Quantum Max Cut on a graph with 13 vertices and 18 edges

On 13 qubits, hᵢⱼ = (1 − SWAPᵢⱼ)/2 projects on a singlet. Bound the top eigenvalue λ of Σ hᵢⱼ over the 18 edges 1–2, 1–7, 2–3, 2–13, 3–4, 3–10, 4–5, 4–12, 5–6, 6–7, 6–8, 7–8, 8–9, 9–10, 10–11, 11–12, 11–13, 12–13.

Bounds are rounded outwards (lower ones down, upper ones up). Percentages come from the printed bounds, and the share of λ that the matching achieves is rounded down.

Any state's score bounds λ from below. A maximum cut, {1,3,5,8,10,12,13} | {2,4,6,7,9,11}, misses 3–10, 6–7, 12–13, and scores 15/2 as a product state. Singlets on the matching 1–2, 3–10, 4–12, 5–6, 8–9, 11–13 leave 1/4 on the other edges, and score 6 + 12/4 = 9.

From above, a star of d edges has Σh ≤ (d+1)/2, so the positive parts of 2⟨h⟩ − 1 form a fractional matching. Its dual, yᵢ + yⱼ ≥ 1 with y = 1/2 on every vertex, gives λ ≤ (18 + 6.5)/2 = 12.25.

Squares of Hermitian operators are nonnegative, and expand by h² = h and {hᵢⱼ, hᵢₖ} = (hᵢⱼ + hᵢₖ − hⱼₖ)/2. Images are under the 6 symmetries generated by (4 10)(5 9)(6 8)(11 12) and (1 5)(2 4)(6 7)(12 13).
  (5 − 2h₁,₂ − 4h₁,₇)² = 25 − 12h₁,₂ − 20h₁,₇ − 4h₂,₇, weight 3, 3 images
  (7 − 3h₁,₂ − 4(h₂,₃ + h₂,₁₃))² = 49 − 21h₁,₂ − 26(h₂,₃ + h₂,₁₃) − 6(h₁,₃ + h₁,₁₃) − 8h₃,₁₃, weight 7, 3 images
  (10 − 7h₁,₇ − 4(h₆,₇ + h₇,₈))² = 100 − 63h₁,₇ − 42(h₆,₇ + h₇,₈) − 14(h₁,₆ + h₁,₈) − 8h₆,₈, weight 2, 3 images
  (3 − 2(h₁₁,₁₂ + h₁₁,₁₃ + h₁₂,₁₃))² = 9 − 6(h₁₁,₁₂ + h₁₁,₁₃ + h₁₂,₁₃), weight 31
The weighted sum is ≥ 0, with constant 3×3×25 + 3×7×49 + 3×2×100 + 31×9 = 2133. Dropping non-edges, each coefficient of −h should reach 184:
  1–2, 4–5, 9–10: 3×12 + 7×21 = 183, short by 1 each
  1–7, 5–6, 8–9: 3×20 + 2×63 = 186
  2–3, 3–4, 3–10: 7×26 = 182, short by 2 each
  2–13, 4–12, 10–11: 7×26 = 182, short by 2 each
  6–7, 6–8, 7–8: 2×2×42 + 2×8 = 184
  11–12, 11–13, 12–13: 31×6 = 186
Since h ≤ 1, λ ≤ (2133 + 15)/184 < 11.6740.

Diagonalization certifies 10.3384 ≤ λ ≤ 10.3385. Measured from the lower end, the stars are 18% off and these squares 13%. At level k of a hierarchy, a semidefinite program finds the best sum of squares of degree-k polynomials in Paulis or swaps:
  Pauli level 1 (20 moments): λ ≤ 14.3105, 38% off
  swap level 1 (414 moments, 0.2 s): λ ≤ 10.9769, 6.2% off
  Pauli level 2 (414 moments, 0.4 s): λ ≤ 10.6239, 2.8% off
  swap level 1 plus products of two edges (1420 moments, 3 s): λ ≤ 10.3879, 0.48% off

Uncertified ⟨h⟩ at swap level 1 (in brackets, the top eigenstate), for one edge of each symmetry class: 0.59 (0.63) on 1–2, 0.81 (0.76) on 1–7, 0.60 (0.47) on 2–3, 0.69 (0.72) on 2–13, 0.47 (0.45) on 6–7, 0.50 (0.43) on 11–12. The relaxation puts 24.268 on the 78 pairs within {1…13}, where a total spin ≥ 1/2 allows (13 − 1)(13 + 3)/8 = 24. That constraint alone gives 10.9405, closing 6% of the gap.

Total spin 13/2 scores 0. For each lower total spin S, the top eigenvalue, and its bound from swap level 1 with ⟨hS²⟩ = S(S+1)⟨h⟩ imposed:
  S = 11/2, irrep [12,1], dimension 13 − 1 = 12: x/2 ≈ 2.529, where x⁴ − 10x³ + 32x² − 38x + 13 = 0; bound 2.750
  S = 9/2, irrep [11,2], dimension 78 − 13 = 65: 4.788; bound 5.396
  S = 7/2, irrep [10,3], dimension 286 − 78 = 208: 6.973; bound 7.614
  S = 5/2, irrep [9,4], dimension 715 − 286 = 429: 8.659; bound 9.215
  S = 3/2, irrep [8,5], dimension 1287 − 715 = 572: 9.712; bound 10.332
  S = 1/2, irrep [7,6], dimension 1716 − 1287 = 429: 10.338; bound 10.938
Only S = 1/2 has a bound reaching λ.

By the printed squares alone, the matching achieves 9/11.6740 ≥ 77.0% of λ. With an integral matching the star formula would read (18 + 6)/2 = 12, and the squares prove that too.